Three spinless fermions in a tilted lattice of four wells, in one dimension

Three spinless fermions (ħ = m = 1) move in the continuum between hard walls at x = ±8, in the potential v(x) = cos(πx/2) + 0.2x. They have the softened dipolar repulsion w(r) = 0.5/(r² + 0.5625)^(3/2). E is the lowest level, and E′ the second level.

Bounds, including those on one-particle levels and Onsager's cost, are rounded outwards (lower ones down, upper ones up). Gaps come from the printed numbers.

The lowest one-particle levels are:
orbital | free wavenumber | energy to first order in v | certified at least
1 | (1/16)π | 0.019 + 0 | −1.493
2 | (1/8)π | 0.077 + 0 | −0.720
3 | (3/16)π | 0.173 + 0 | −0.162
4 | (1/4)π | 0.308 − 0.500 | 0.079
5 | (5/16)π | 0.482 + 0 | 0.455
6 | (3/8)π | 0.694 + 0 | 0.886
7 | (7/16)π | 0.945 + 0 | 1.034
8 | (1/2)π | 1.234 + 0 | 1.311
Dropping w gives E ≥ −1.493 − 0.720 − 0.162 = −2.375.

Onsager: w is positive definite, so the three particles with countercharges 0.5, 0.3 and 0.6 at −6.5, −5 and −2 have energy ≥ 0, self-terms included. In place of their repulsion, v gains 0.5w(|x + 6.5|) + 0.3w(|x + 5|) + 0.6w(|x + 2|), at a cost of ½(3 + 0.5² + 0.3² + 0.6²)w(0) + 0.15w(1.5) + 0.18w(3) + 0.3w(4.5) ≤ 2.214. The new levels give E ≥ −1.053 − 0.294 + 0.087 − 2.214 = −3.474, worse than dropping w.

A preliminary trial state gives E ≤ −2.14. Bazley's inequality w ≥ P[P(w + c)⁻¹P]⁻¹P − c holds for any projection P and shift c > 0. If P keeps the orbital products with energy under the cutoff −2.14 + 3c, all others stay at or above −2.14, and a finite matrix gives the bound. Projected singly, the pairs in the orbitals (1,2,3), even or odd under exchange, would trade means for harmonic means:
pair | number | ⟨w⟩ | 1/⟨1/(w + 0.1)⟩ − 0.1
(1,2) odd | 1 | 0.015 − 0.002 ≈ 0.013 | 0.011
(1,3) odd | 1 | 0.373 − 0.177 ≈ 0.196 | 0.116
(2,3) odd | 1 | 0.051 − 0.021 ≈ 0.030 | 0.019
First order is about −2.375 + 0.013 + 0.196 + 0.030 ≈ −2.136. The cutoff −1.84 keeps two states and gives −2.226. The best trial state's main configurations in the first eight orbitals have these uncertified weights.
orbitals | energy | in that matrix's lowest state | in the best trial state
(1,2,3) | −1.493 − 0.720 − 0.162 = −2.375 | 0.9989 | 0.9757
(1,2,4) | −1.493 − 0.720 + 0.079 = −2.134 | 0.0011 | 0.0202
(1,2,5) | −1.493 − 0.720 + 0.455 = −1.758 | left out | 0.0009
(2,3,7) | −0.720 − 0.162 + 1.034 = 0.152 | left out | 0.0007
(1,3,5) | −1.493 − 0.162 + 0.455 = −1.200 | left out | 0.0005
(2,3,5) | −0.720 − 0.162 + 0.455 = −0.427 | left out | 0.0004
(2,3,8) | −0.720 − 0.162 + 1.311 = 0.429 | left out | 0.0003
all others | – | under 0.0005 | 0.0013

Rayleigh–Ritz gives upper bounds, and gaps are relative to w's effect, 0.230.
c | cutoff | states | lower | upper | gap | time
0.1 | −1.84 | 2 | −2.226 | −2.135 | 40% | 20 ms
0.3 | −1.24 | 5 | −2.189 | −2.135 | 23% | 30 ms
0.7 | −0.04 | 21 | −2.168 | −2.137 | 13% | 30 ms
1.5 | 2.36 | 103 | −2.1511 | −2.1433 | 3.4% | 40 ms
3 | 6.86 | 459 | −2.1465 | −2.1447 | 0.78% | 0.11 s
5 | 12.86 | 1230 | −2.14548 | −2.14510 | 0.17% | 0.83 s
So −2.14548 ≤ E ≤ −2.14510. The trial state has ⟨Σw⟩ ≈ 0.214 and largest natural occupations 1.000, 1.000, 0.999, 0.001.

The same method encloses the other states.
state | bound without w | main orbitals and weight | lower | upper | minus E
second level | −2.134 | (1,2,4), 98% | −2.105032 | −2.105015 | [0.040068, 0.040465]
third level | −1.758 | (1,2,5), 99% | −1.54660 | −1.54624 | [0.59850, 0.59924]

Other repulsions give:
w | E | E′ − E
0.05/(r² + 0.5625)^(3/2) | [−2.34972, −2.34968] | [0.22055, 0.22060]
0.125/(r² + 0.5625)^(3/2) | [−2.31447, −2.31430] | [0.18918, 0.18937]
0.25/(r² + 0.5625)^(3/2) | [−2.25692, −2.25637] | [0.13785, 0.13842]
0.75/(r² + 0.5625)^(3/2) | [−2.09458, −2.09450] | [0.05620, 0.05948]